Matching powers in a factorization for a sextic potential on the line

(a) A particle on the line has H = −d²/dx² + V with V = 9x⁶/4 + 3|x|⁵/2 − 17x⁴/4 − 9x²/4 − |x| (ħ²/2m = 1). E₀ is its lowest energy. Choose the factorization so as to cancel as much of V as possible. Does it give E₀ exactly?
(b) As in (a), with V = 9x⁶/4 + 3|x|⁵ − 7x⁴/2 − 3|x|³/2 − 9x²/4 − 2|x|.
(c) As in (a), with V = 9x⁶/4 + 9|x|⁵ + 9x⁴/2 − 15|x|³/2 − 9x²/4 − 6|x|.

Bounds are rounded outwards (lower ones down, upper ones up). Gaps and percentages come from the rounded numbers as printed.

(a) The ground state has no node, so work among even states. By symmetry all formulas are written for x > 0.

For real W(x), integrating ‖ψ′ + Wψ‖² by parts gives H = A†A + U, with A = d/dx + W and U = V + W′ − W² (W(0) = 0 leaves no boundary term). As A†A ≥ 0, E₀ ≥ inf U, and a number lies under U if the difference can be written with no negative term. Take W = ax³ + bx² + kx, and cancel the coefficients in U of
  x⁶: 9/4 − a² = 0, take a = 3/2
  x⁵: 3/2 − 2ab = 3/2 − 3b = 0, so b = 1/2
  x⁴: −2ak − b² − 17/4 = −3k − 9/2 = 0, so k = −3/2

With W = 3x³/2 + x²/2 − 3x/2,
  W′ = 9x²/2 + x − 3/2 and W² = 9x⁶/4 + 3x⁵/2 − 17x⁴/4 − 3x³/2 + 9x²/4
  U = 3x³/2 − 3/2
  U + 3/2 = 3x³/2 ≥ 0
so E₀ ≥ −3/2 = −1.5, though not with equality, as U isn't constant.

It pays to cancel less. For W = 3x³/2 − 9x/16,
  W′ = 9x²/2 − 9/16 and W² = 9x⁶/4 − 27x⁴/16 + 81x²/256
  U = 3x⁵/2 − 41x⁴/16 + 495x²/256 − x − 9/16
  U + 229/324 = (x − 1/3)²[(x − 1)²(3x/2 + 19/16) + (1/4)(x − 2/3)²] + 7x²/2304 ≥ 0
so E₀ ≥ −229/324 > −0.71.

Upper bound. The mean energy of any trial state is at least E₀. The state ψ = e^(−a²x²/2) has ⟨xⁿ⁺²⟩/⟨xⁿ⟩ = (n + 1)/(2a²) and ⟨x⟩ = 1/(√π·a), and kinetic energy a²/2. So ⟨H⟩ = a²/2 + 135/(32a⁶) + 3/(√π·a⁵) − 51/(16a⁴) − 9/(8a²) − 1/(√π·a), which has a minimum near a = 1.28, and a = 3/2 gives E₀ ≤ 9/8 + 10/27 + 32/(81√π) − 17/27 − 1/2 − 2/(3√π) < 0.22.

So −0.71 ≤ E₀ ≤ 0.22, a gap of 30% of the zero-point energy (3.14). Numerically (uncertified) E₀ ≈ −0.640. On the same scale the lower bounds −1.50 and −0.71 miss it by 27% and 2.2%, and the upper by 27%.

(b) Take W = ax³ + bx² + kx, and cancel the coefficients in U of
  x⁶: 9/4 − a² = 0, take a = 3/2
  x⁵: 3 − 2ab = 3 − 3b = 0, so b = 1
  x⁴: −2ak − b² − 7/2 = −3k − 9/2 = 0, so k = −3/2

With W = 3x³/2 + x² − 3x/2,
  W′ = 9x²/2 + 2x − 3/2 and W² = 9x⁶/4 + 3x⁵ − 7x⁴/2 − 3x³ + 9x²/4
  U = 3x³/2 − 3/2
  U + 3/2 = 3x³/2 ≥ 0
so E₀ ≥ −3/2 = −1.5, though not with equality, as U isn't constant.

It pays to cancel less. For W = 22x³/15 + 7x²/10 − 4x/5,
  W′ = 22x²/5 + 7x/5 − 4/5 and W² = 484x⁶/225 + 154x⁵/75 − 557x⁴/300 − 28x³/25 + 16x²/25
  U = 89x⁶/900 + 71x⁵/75 − 493x⁴/300 − 19x³/50 + 151x²/100 − 3x/5 − 4/5
  U + 791/900 = (x − 1)²[(x − 1/3)²(89x²/900 + 7x/25 + 71/100) + 628x³/675 + x²/81] + x³/90 ≥ 0
so E₀ ≥ −791/900 > −0.88.

Upper bound. The state ψ = e^(−a²x²/2) has ⟨xⁿ⁺²⟩/⟨xⁿ⟩ = (n + 1)/(2a²) and ⟨x⟩ = 1/(√π·a), and kinetic energy a²/2. So ⟨H⟩ = a²/2 + 135/(32a⁶) + 6/(√π·a⁵) − 21/(8a⁴) − 3/(2√π·a³) − 9/(8a²) − 2/(√π·a), which has a minimum near a = 1.34, and a = 3/2 gives E₀ ≤ 9/8 + 10/27 + 64/(81√π) − 14/27 − 4/(9√π) − 1/2 − 4/(3√π) < −0.08.

So −0.88 ≤ E₀ ≤ −0.08, a gap of 25% of the zero-point energy (3.26). Numerically (uncertified) E₀ ≈ −0.832. On the same scale the lower bounds −1.50 and −0.88 miss it by 20% and 1.5%, and the upper by 23%.

(c) Take W = ax³ + bx² + kx, and cancel the coefficients in U of
  x⁶: 9/4 − a² = 0, take a = 3/2
  x⁵: 9 − 2ab = 9 − 3b = 0, so b = 3
  x⁴: −2ak − b² + 9/2 = −3k − 9/2 = 0, so k = −3/2

With W = 3x³/2 + 3x² − 3x/2,
  W′ = 9x²/2 + 6x − 3/2 and W² = 9x⁶/4 + 9x⁵ + 9x⁴/2 − 9x³ + 9x²/4
  U = 3x³/2 − 3/2
  U + 3/2 = 3x³/2 ≥ 0
so E₀ ≥ −3/2 = −1.5, though not with equality, as U isn't constant.

It pays to cancel less. For W = 3x³/2 + 57x²/20 − 23x/20,
  W′ = 9x²/2 + 57x/10 − 23/20 and W² = 9x⁶/4 + 171x⁵/20 + 1869x⁴/400 − 1311x³/200 + 529x²/400
  U = 9x⁵/20 − 69x⁴/400 − 189x³/200 + 371x²/400 − 3x/10 − 23/20
  U + 49/40 = (x − 9/10)²[(x − 1/3)²(9x/20 + 5/6) + 5x²/48 + 1657x/4860] + 317x³/121500 + 1601x²/72000 ≥ 0
so E₀ ≥ −49/40 = −1.225.

Upper bound. The state ψ = e^(−a²x²/2) has ⟨xⁿ⁺²⟩/⟨xⁿ⟩ = (n + 1)/(2a²) and ⟨x⟩ = 1/(√π·a), and kinetic energy a²/2. So ⟨H⟩ = a²/2 + 135/(32a⁶) + 18/(√π·a⁵) + 27/(8a⁴) − 15/(2√π·a³) − 9/(8a²) − 6/(√π·a), which has a minimum near a = 1.59, and a = 3/2 gives E₀ ≤ 9/8 + 10/27 + 64/(27√π) + 2/3 − 20/(9√π) − 1/2 − 4/√π < −0.511.

So −1.225 ≤ E₀ ≤ −0.511, a gap of 19% of the zero-point energy (3.84). Numerically (uncertified) E₀ ≈ −1.1818. On the same scale the lower bounds −1.500 and −1.225 miss it by 8.3% and 1.1%, and the upper by 17%.